26 + 4 unequal charges on the sphere S³ with the long-range repulsion −r

30 classical particles lie on the unit sphere in ℝ⁴: 26 of kind A with charge q = 1 and 4 of kind B with charge q = 3. A pair at chord distance r has the energy qq′ times −r. Enclose the lowest total energy E₀.

Bounds are rounded outwards (lower ones down, upper ones up). Unless stated otherwise, gaps come from the printed bounds, and shares of the gap are rounded so that they add up.

With t = x·y = 1 − r²/2, two unit charges have f(t) = −(2 − 2t)^(1/2). The zonal polynomials of S³ are P₁ = t, P₂ = (4t² − 1)/3, P₃ = 2t³ − t, P₄ = (16t⁴ − 12t² + 1)/5, … By the addition theorem, Σ_ij z_i z_j P_k(t_ij) ≥ 0 for any weights z.

First take z = q. Then any h = Σ c_k P_k ≤ f with c₁, c₂, … ≥ 0 gives E₀ ≥ [1444c₀ − 62h(1)]/2, as Σq = 38 and Σq² = 62. That is the Delsarte–Yudin problem for M = 722/31 ≈ 23.29 equal particles. If their low multipoles vanished, a particle's partners would have Σ t^j = M⟨t^j⟩ − 1, with the uniform average ⟨t^j⟩, that is −1, 4.8226, −1, 1.9113, −1, 0.8196, … The best h of degree m touches f at the nodes t of their Gauss or Radau rule, with weights w, and proves 31 Σ w f. The table uses the unrounded t and w.
m | t (w) | f(t) | lower bound
1 | −0.045 (22.29) | −1.446 | −999.0
2 | −1 (4.24), 0.180 (18.05) | −2.000, −1.281 | −979.69
3 | −0.546 (10.25), 0.382 (12.04) | −1.759, −1.111 | −973.71
4 | −1 (1.3), −0.374 (11.04), 0.446 (9.94) | −2.000, −1.658, −1.053 | −972.840
5 | −0.833 (2.96), −0.278 (10.13), 0.465 (9.21) | −1.914, −1.599, −1.035 | −972.705

A single h touches f at the same t for all pairs, whatever their charges. Instead give pairs of the kinds a and b their own h_ab = c_ab + Σ G_k[a, b] P_k ≤ f. If the matrices G_k are positive semidefinite, each multipole term T_k = ½ Σ_ij q_i q_j G_k[a_i, a_j] P_k(t_ij) is nonnegative, and E is a constant plus Σ_pairs qq′(f − h_ab) + Σ T_k. A certificate of degree 4, checked in interval arithmetic, is
h_AA = −1.36262 + 0.7641 P₁ + 0.1705 P₂ + 0.0633 P₃ + 0.0194 P₄
h_AB = −1.3649 + 0.7538 P₁ + 0.1553 P₂ + 0.0465 P₃ + 0.0095 P₄
h_BB = −1.36826 + 0.7437 P₁ + 0.1415 P₂ + 0.0343 P₃ + 0.0047 P₄
The G_k pass an exact positivity test, with determinants 4.7×10⁻⁵, 7.7×10⁻⁶, 8.9×10⁻⁶, 9.3×10⁻⁷. The constant is qq′c_ab for each pair, less ½q² Σ_k G_k[a, a] for each particle:
E₀ ≥ 325 × (−1.36262) + 312 × (−1.3649) + 54 × (−1.36826) − 13 × 1.0173 − 18 × 0.9242 = −972.44684.

Semidefinite programs give the best certificates. The middle columns are the dual optimum's nearest shell with at least 0.05 partners, as t (partners), and are uncertified.
degree | A around A | A around B | B around B | lower bound | seconds
1 | −0.008 (25) | −0.068 (26) | −0.131 (3) | −998.8 | 0.07
2 | 0.235 (20.64) | 0.141 (19.91) | 0.039 (3) | −979.49 | 0.1
4 | 0.56 (10.2) | 0.326 (13.44) | 0.166 (2.14) | −972.433 | 0.2
5 | 0.607 (8.55) | 0.354 (10.85) | 0.17 (3) | −972.115 | 0.3
6 | 0.618 (8.06) | 0.378 (9.38) | 0.198 (3) | −972.0208 | 0.3
10 | 0.622 (7.9) | 0.376 (9.43) | 0.199 (3) | −972.0167 | 0.5
18 | 0.622 (7.87) | 0.377 (9.4) | 0.199 (3) | −972.0160 | 0.8

The best of 800 numerical descents has its nearest pairs in these ranges (up to four in a row).
pairs | t (partners) | energy of all such pairs
A around A | 0.7 to 0.47 (7.62), 0.4 to 0.21 (1.92), 0.13 to −0.37 (10.62), −0.48 (0.23) | −434.10091
A around B | 0.44 to 0.32 (9), −0.17 to −0.53 (11.25), −0.6 to −0.65 (1), −0.73 (0.75) | −469.30221
B around B | 0.2 to 0.19 (3) | −68.55507
So −972.0160 ≤ E₀ ≤ −971.9581. Relative to the correlation energy (the 33.50 saved over random positions), the gap is 2.2% with a single h of degree 5, and with matrices 80% at degree 1, 22% at 2, 1.4% at 4, 0.47% at 5, 0.19% at 6, 0.17% at 10 and 0.17% at 18.

From unrounded values, the last gap comes from f − h on AA pairs (35%), T₆ (16%), T₅ (15%), f − h on AB pairs (12%) and other terms, each no larger (22% in all). In the degree-18 certificate, the top eigenvectors of G₁, G₂, …, times the charges, weight a B 2.95, 2.62, 1.94, 0.92 times as much as an A, against the charge ratio 3.